Anticommuting sets for an Ising model with transverse fields on some sites on a triangle with a tail

Each site has a spin ½ with Pauli matrices X, Y, Z, and a string is a product of these. Enclose the lowest eigenvalue E₀ of
  (a) H = −3Z₁Z₂ − 3Z₁Z₃ − 3Z₂Z₃ − 3Z₃Z₄ − X₁ − X₂ − 4X₃
  (b) H = Z₁Z₂ − Z₁Z₃ − Z₂Z₃ − 2Z₃Z₄ − 2X₂ − X₃
  (c) H = −Z₁Z₂ − Z₁Z₃ − Z₂Z₃ − Z₃Z₄ − 2X₂ − X₃

Bounds are rounded outwards (lower ones down, upper ones up). Percentages come from the rounded numbers as printed.

(a) Giving each term its own lowest eigenvalue, E₀ ≥ −18. These terms anticommute:
  Z₁Z₂ with X₁, X₂
  Z₁Z₃ with X₁, X₃
  Z₂Z₃ with X₂, X₃
  Z₃Z₄ with X₃
A sum Σ aP of mutually anticommuting strings squares to Σ a², so it is at least −√(Σ a²). Splitting the terms into such groups,
  −X₁ − 3Z₁Z₂ ≥ −√(1 + 9) = −√10
  −X₂ − 3Z₂Z₃ ≥ −√(1 + 9) = −√10
  −4X₃ − 3Z₁Z₃ ≥ −√(16 + 9) = −5
  −3Z₃Z₄ ≥ −3
and E₀ ≥ −8 − 2√10 ≥ −14.3246.

Putting a = ⟨P⟩ gives Σ⟨P⟩² ≤ 1 on any such set. These inequalities can be added with weights, even where the sets overlap. The weighted sets
  2 × {Z₁Z₂, X₁}
  1 × {Z₁Z₂, X₂}
  3 × {Z₁Z₃, X₃}
  1 × {Z₂Z₃, X₂}
  2 × {Z₂Z₃, X₃}
  3 × {Z₃Z₄, X₃}
add up to 3⟨Z₁Z₂⟩² + 3⟨Z₁Z₃⟩² + 3⟨Z₂Z₃⟩² + 3⟨Z₃Z₄⟩² + 2⟨X₁⟩² + 2⟨X₂⟩² + 8⟨X₃⟩² ≤ 12. By Cauchy–Schwarz, with each squared coupling divided by its coefficient in that sum,
  ⟨H⟩² ≤ 12·(9/3 + 9/3 + 9/3 + 9/3 + 1/2 + 1/2 + 16/8) = 180,
so E₀ ≥ −6√5 ≥ −13.4165.

For an upper bound, take these blocks side by side (unnormalized, with Z = 1 on ↑):
  7|↑↑⟩ + |↑↓⟩ + |↓↑⟩ on sites 1 and 2, with ⟨X₁⟩ = ⟨X₂⟩ = 14/51, ⟨Z₁⟩ = ⟨Z₂⟩ = 49/51, ⟨Z₁Z₂⟩ = 47/51
  5|↑↑⟩ + |↓↑⟩ on sites 3 and 4, with ⟨X₃⟩ = 5/13, ⟨Z₃⟩ = ⟨Z₃Z₄⟩ = 12/13
A term's mean is the product of its parts' means in the blocks. This gives ⟨H⟩ = −3·(47/51) − 3·(49/51)·(12/13) − 3·(49/51)·(12/13) − 3·(12/13) − 14/51 − 14/51 − 4·(5/13) = −8581/663 ≤ −12.9426.

Hence −13.4165 ≤ E₀ ≤ −12.9426, a gap of 3.7% of the trial energy's depth below the spectrum's mean (at 0). Numerically (uncertified) E₀ ≈ −13.0291, so the lower bound has 82% of the slack.

(b) Term by term, E₀ ≥ −8. These terms anticommute:
  Z₁Z₂ with X₂
  Z₁Z₃ with X₃
  Z₂Z₃ with X₂, X₃
  Z₃Z₄ with X₃
Grouping the terms,
  −2X₂ + Z₁Z₂ ≥ −√(4 + 1) = −√5
  −X₃ − 2Z₃Z₄ ≥ −√(1 + 4) = −√5
  −Z₁Z₃ − Z₂Z₃ ≥ −2 (term by term)
and E₀ ≥ −2 − 2√5 ≥ −6.4722.

The weighted sets
  4 × {Z₁Z₂, X₂}
  3 × {Z₁Z₃, X₃}
  4 × {Z₂Z₃, X₂}
  6 × {Z₃Z₄, X₃}
add up to 4⟨Z₁Z₂⟩² + 3⟨Z₁Z₃⟩² + 4⟨Z₂Z₃⟩² + 6⟨Z₃Z₄⟩² + 8⟨X₂⟩² + 9⟨X₃⟩² ≤ 17. By Cauchy–Schwarz,
  ⟨H⟩² ≤ 17·(1/4 + 1/3 + 1/4 + 4/6 + 4/8 + 1/9) = 323/9,
so E₀ ≥ −5.9908.

For an upper bound, take these blocks side by side:
  |↑↑⟩ + |↑↓⟩ on sites 1 and 2, with ⟨Z₁⟩ = ⟨X₂⟩ = 1, ⟨Z₂⟩ = ⟨Z₁Z₂⟩ = 0
  6|↑↑⟩ + |↓↑⟩ on sites 3 and 4, with ⟨X₃⟩ = 12/37, ⟨Z₃⟩ = ⟨Z₃Z₄⟩ = 35/37
This gives ⟨H⟩ = −35/37 − 2·(35/37) − 2 − 12/37 = −191/37 ≤ −5.1621.

Hence −5.9908 ≤ E₀ ≤ −5.1621, a gap of 16% of the trial energy's depth below the spectrum's mean (at 0). Numerically E₀ ≈ −5.1733, so the lower bound has 99% of the slack.

(c) Term by term, E₀ ≥ −7. Grouping the terms,
  −2X₂ − Z₁Z₂ ≥ −√(4 + 1) = −√5
  −X₃ − Z₁Z₃ ≥ −√(1 + 1) = −√2
  −Z₂Z₃ − Z₃Z₄ ≥ −2 (term by term)
and E₀ ≥ −2 − √2 − √5 ≥ −5.6503.

The weighted sets
  4 × {Z₁Z₂, X₂}
  3 × {Z₁Z₃, X₃}
  4 × {Z₂Z₃, X₂}
  3 × {Z₃Z₄, X₃}
add up to 4⟨Z₁Z₂⟩² + 3⟨Z₁Z₃⟩² + 4⟨Z₂Z₃⟩² + 3⟨Z₃Z₄⟩² + 8⟨X₂⟩² + 6⟨X₃⟩² ≤ 14. By Cauchy–Schwarz,
  ⟨H⟩² ≤ 14·(1/4 + 1/3 + 1/4 + 1/3 + 4/8 + 1/6) = 77/3,
so E₀ ≥ −5.0663.

For an upper bound, take these blocks side by side:
  5|↑↑⟩ + 2|↑↓⟩ on sites 1 and 2, with ⟨Z₁⟩ = 1, ⟨X₂⟩ = 20/29, ⟨Z₂⟩ = ⟨Z₁Z₂⟩ = 21/29
  5|↑↑⟩ + |↓↑⟩ on sites 3 and 4, with ⟨X₃⟩ = 5/13, ⟨Z₃⟩ = ⟨Z₃Z₄⟩ = 12/13
This gives ⟨H⟩ = −21/29 − 12/13 − (21/29)·(12/13) − 12/13 − 2·(20/29) − 5/13 = −1886/377 ≤ −5.0026.

Hence −5.0663 ≤ E₀ ≤ −5.0026, a gap of 1.3% of the trial energy's depth below the spectrum's mean (at 0). Numerically E₀ ≈ −5.0150, so the lower bound has 81% of the slack.